Bounds on the lowest ²A₁ and ⁴B₂ levels of BH₂⁴⁺ (isosceles triangle with apex angle 90°, R = 1 bohr)

Three electrons move in the continuum around fixed nuclei: H(1) and H(2) are each a distance R from B, at an angle of 90°, where R = 1. In atomic units Ĥ = h₁ + h₂ + h₃ + 1/r₁₂ + 1/r₁₃ + 1/r₂₃, with h = −∇²/2 − 1/r_H(1) − 5/r_B − 1/r_H(2). Energies omit the nuclear repulsion, 2·5/1 + 1/1.414 ≈ 10.707. The point group is C2v, with H(1) at (0, 0.71, −0.51), B at (0, 0, 0.20) and H(2) at (0, −0.71, −0.51). In each of the sectors ²A₁ (totally symmetric) and ⁴B₂ (transforming like y), the levels are E₀ ≤ E₁ ≤ …, with each multiplet counted once. Enclose E₀.

Bounds are rounded outwards (lower ones and ρ down, upper ones up). Percentage gaps come from the printed numbers.

The simplest bound unites the centres. With the hydrogen-like g_A = −∇²/2 − 7/r_A, h = (1/7)g_H(1) + (5/7)g_B + (1/7)g_H(2), so dropping the repulsion and filling each g's shells gives at least −55.125 for doublets (1s² 2s) and −36.75 for quartets (1s 2s 2p). The states of h below −1.19 are counted by the eigenvalues above 1 of its Birman–Schwinger kernel. Expanding that in 1950 Sturmians, with a bound on the rest, shows that eigenvalue number 31 is at most 0.927, so there are only 30: 13×a₁ + 7×b₂ + 7×b₁ + 3×a₂. Gaussian orbitals |i⟩ approximate those, and 3×b₁ + 3×b₂ + 6×a₁ + a₂ more allow for correlation. Bounds on their residuals prove h ≥ Σ eᵢ|i⟩⟨i| − 1.19(1 − P), where P projects on all 43. These are the main ones used below, with their radius about the centre of charge, their mean inverse distance from each kind of centre (which shows where they sit) and their e:

orbital | √⟨r²⟩ | ⟨1/r_H(1)⟩ | ⟨1/r_B⟩ | e
1a₁ | 0.396 | 1.01 | 5.00 | −14.510
2a₁ | 0.940 | 1.33 | 1.39 | −5.583
1b₂ | 0.975 | 1.18 | 1.31 | −5.235
1b₁ | 0.993 | 0.86 | 1.35 | −4.778
3a₁ | 1.2 | 0.69 | 1.35 | −4.448
2b₂ | 1.5 | 0.91 | 0.85 | −2.925
4a₁ | 1.7 | 0.76 | 0.74 | −2.732
5a₁ | 1.7 | 0.73 | 0.77 | −2.648
1a₂ | 1.7 | 0.67 | 0.71 | −2.583
3b₂ | 2.2 | 0.58 | 0.66 | −2.433

Without repulsion a configuration has its bare energy, the sum of its e. Bazley's projection restores part of the repulsion: by Cauchy–Schwarz, 1/r₁₂ is at least the operator that is (Q r₁₂ Q)⁻¹ on a set Q of orbital pairs and 0 elsewhere. One use of it is to split Ĥ into pairs, as half the sum of hᵢ + hⱼ + 2/rᵢⱼ. Each term is then above −18.030 (³A₁) as a triplet and −23.724 (¹A₁) as a singlet. That gives (3/4)(−18.030 − 23.724) ≥ −31.316 for doublets, which have on average 3/2 pairs of each kind, and (3/2)(−18.030) ≥ −27.045 for quartets, whose three pairs are all triplets. With the three projected repulsions kept together, a state with an electron outside P is only known to lie above the other two electrons' bound plus that electron's −1.19. That is a ceiling on the bounds, at −26.276 − 1.19 = −27.466 for doublets and −19.021 − 1.19 = −20.211 for quartets. With all pairs in Q, the sectors with the lowest bounds are:

sector | lowest configuration | bare | configurations | E₀ ≥
²A₁ | (1a₁)² 2a₁ | −14.510 − 14.510 − 5.583 = −34.603 | 7184 | −29.734
²B₂ | (1a₁)² 1b₂ | −14.510 − 14.510 − 5.235 = −34.255 | 6620 | −29.340
²B₁ | (1a₁)² 1b₁ | −14.510 − 14.510 − 4.778 = −33.798 | 6620 | −28.877
²A₂ | (1a₁)² 1a₂ | −14.510 − 14.510 − 2.583 = −31.603 | 6064 | −27.642
⁴B₂ | 1a₁ 2a₁ 1b₂ | −14.510 − 5.583 − 5.235 = −25.328 | 3100 | −22.406
⁴B₁ | 1a₁ 2a₁ 1b₁ | −14.510 − 5.583 − 4.778 = −24.871 | 3100 | −21.930
⁴A₁ | 1a₁ 2a₁ 3a₁ | −14.510 − 5.583 − 4.448 = −24.541 | 3193 | −21.808
⁴A₂ | 1a₁ 1b₂ 1b₁ | −14.510 − 5.235 − 4.778 = −24.523 | 2948 | −21.509

The next bare energies in ²A₁ are (1a₁)² 3a₁ at −33.468, (1a₁)² 4a₁ at −31.752 and (1a₁)² 5a₁ at −31.668. The next bare energies in ⁴B₂ are 1a₁ 1b₂ 3a₁ at −24.193, 1a₁ 2a₁ 2b₂ at −23.018 and 1a₁ 2a₁ 3b₂ at −22.526. With Q limited to pairs of the lowest orbitals (49 s in all), the ceiling and the first two levels' bounds are:

orbitals | ²A₁ ceiling | E₀ ≥ | E₁ ≥ | ⁴B₂ ceiling | E₀ ≥ | E₁ ≥
2 | −27.885 | −31.144 | −30.313 | −20.936 | −24.366 | −24.195
3 | −27.882 | −31.141 | −30.308 | −20.479 | −23.196 | −22.641
4 | −27.879 | −31.138 | −30.304 | −20.320 | −23.196 | −22.641
6 | −27.838 | −30.264 | −29.381 | −20.314 | −22.627 | −21.598
9 | −27.830 | −30.227 | −29.217 | −20.292 | −22.599 | −21.591
13 | −27.822 | −30.202 | −29.203 | −20.282 | −22.558 | −21.557
30 | −27.800 | −30.165 | −29.146 | −20.271 | −22.533 | −21.511
36 | −27.726 | −30.046 | −29.034 | −20.241 | −22.467 | −21.445
43 | −27.466 | −29.734 | −28.727 | −20.211 | −22.406 | −21.383

For a normalized ψ of K symmetrized correlated Gaussians, λ = ⟨Ĥ⟩ is an upper bound and r = (Ĥ − λ)ψ is the residual. If λ < ρ ≤ E₁, then (Ĥ − E₀)(Ĥ − ρ) ≥ 0, which gives Temple's E₀ ≥ λ − ‖r‖²/(ρ − λ). Even with half its kinetic energy, h is certified to stay above −29. So with T the electrons' kinetic energy and any s > 0, Ĥ + c ≥ (T + s)/2 for c = 87 + s/2. Dividing the product by Ĥ + c discounts the residual's short wavelengths, and gives the weighted bound E₀ ≥ λ − μ(ρ + c)/(ρ − λ) for a certified μ ≥ 2⟨r|(T + s)⁻¹|r⟩. Both norms are rounded up far enough to cover the rounding of λ.

²A₁ has ρ = −28.727, s = 20 and c = 97:

K | λ | ‖r‖² | μ | Temple's bound | weighted bound | seconds
2 | −28.757 | 310 | 1.16 | −10362.1 | −2668.647 | 0.2
4 | −29.145 | 213 | 0.369 | −538.8 | −89.415 | 0.4
8 | −29.338 | 160 | 0.199 | −291.3 | −51.575 | 0.9
16 | −29.426 | 109 | 0.0793 | −185.4 | −37.172 | 2.3
32 | −29.460 | 56.0 | 0.0218 | −105.9 | −31.491 | 6.9
64 | −29.470 | 29.2 | 0.00500 | −68.8 | −29.930 | 25
128 | −29.4724 | 15.0 | 0.00105 | −49.6 | −29.5686 | 91

In the last row ρ − λ = 0.7454, so the weighted bound subtracts 0.00105·68.273/0.7454 ≤ 0.0962.

⁴B₂ has ρ = −21.383, s = 20 and c = 97:

K | λ | ‖r‖² | μ | Temple's bound | weighted bound | seconds
2 | −21.610 | 196 | 0.892 | −885.1 | −318.749 | 0.2
4 | −22.019 | 146 | 0.379 | −251.6 | −67.081 | 0.5
8 | −22.231 | 89.0 | 0.161 | −127.2 | −36.588 | 1.1
16 | −22.322 | 62.7 | 0.0642 | −89.1 | −27.492 | 2.8
32 | −22.356 | 33.9 | 0.0245 | −57.2 | −24.261 | 8.4
64 | −22.367 | 20.9 | 0.00621 | −43.7 | −22.845 | 27
128 | −22.370 | 11.9 | 0.00168 | −34.5 | −22.499 | 90

In the last row ρ − λ = 0.987, so the weighted bound subtracts 0.00168·75.617/0.987 ≤ 0.129.

Here are the lower bounds together. In brackets is each one's gap to the best upper bound, relative to the ionization energy (the ion's ground energy, from a separate trial function, less this level's upper bound: −26.051 + 29.472 = 3.421 for ²A₁) and the mean electron repulsion (2.749 for ⁴B₂).

method | ²A₁ | ⁴B₂
united centres | −55.125 (750%) | −36.75 (523%)
bare | −34.603 (150%) | −25.328 (108%)
pairs | −31.316 (54%) | −27.045 (170%)
Bazley, 43 orbitals | −29.734 (7.6%) | −22.406 (1.3%)
Temple | −49.6 (588%) | −34.5 (441%)
weighted | −29.5686 (2.8%) | −22.499 (4.7%)
E₀ ∈ | [−29.5686, −29.4724] | [−22.406, −22.370]

⁴B₂ − ²A₁ is in [7.0664, 7.1986], and the first row whose bound on ⁴B₂ proves that order is "bare". Adding at least 10.707 for the centres puts ²A₁ above −18.862, at least 3.610 above separated ground-state B³⁺ + H + H⁺ (at most −(5 − 5/16)² − 1/2 ≤ −22.472, by a screened 1s² trial function). Adding at least 10.707 for the centres puts ⁴B₂ above −11.699, at least 1.801 above separated ground-state B⁴⁺ + H + H (−25/2 − 1/2 − 1/2 = −13.5). The lowest doublet is ²A₁, as the same methods give ²B₂ ≥ −29.340, ²B₁ ≥ −28.877 and ²A₂ ≥ −27.642. The lowest quartet is ⁴B₂, as the same methods give ⁴B₁ ≥ −21.930, ⁴A₁ ≥ −21.808 and ⁴A₂ ≥ −21.509. The last trial functions have these means, which are not bounds (Σ runs over the electrons or their pairs, and equivalent centres are averaged):

state | kinetic energy | r₁₂ | Σ1/rᵢⱼ | Σ1/r_H(1) | Σ1/r_B
²A₁ | 24.660 | 0.985 | 4.760 | 3.251 | 10.478
⁴B₂ | 18.226 | 1.31 | 2.749 | 3.420 | 7.301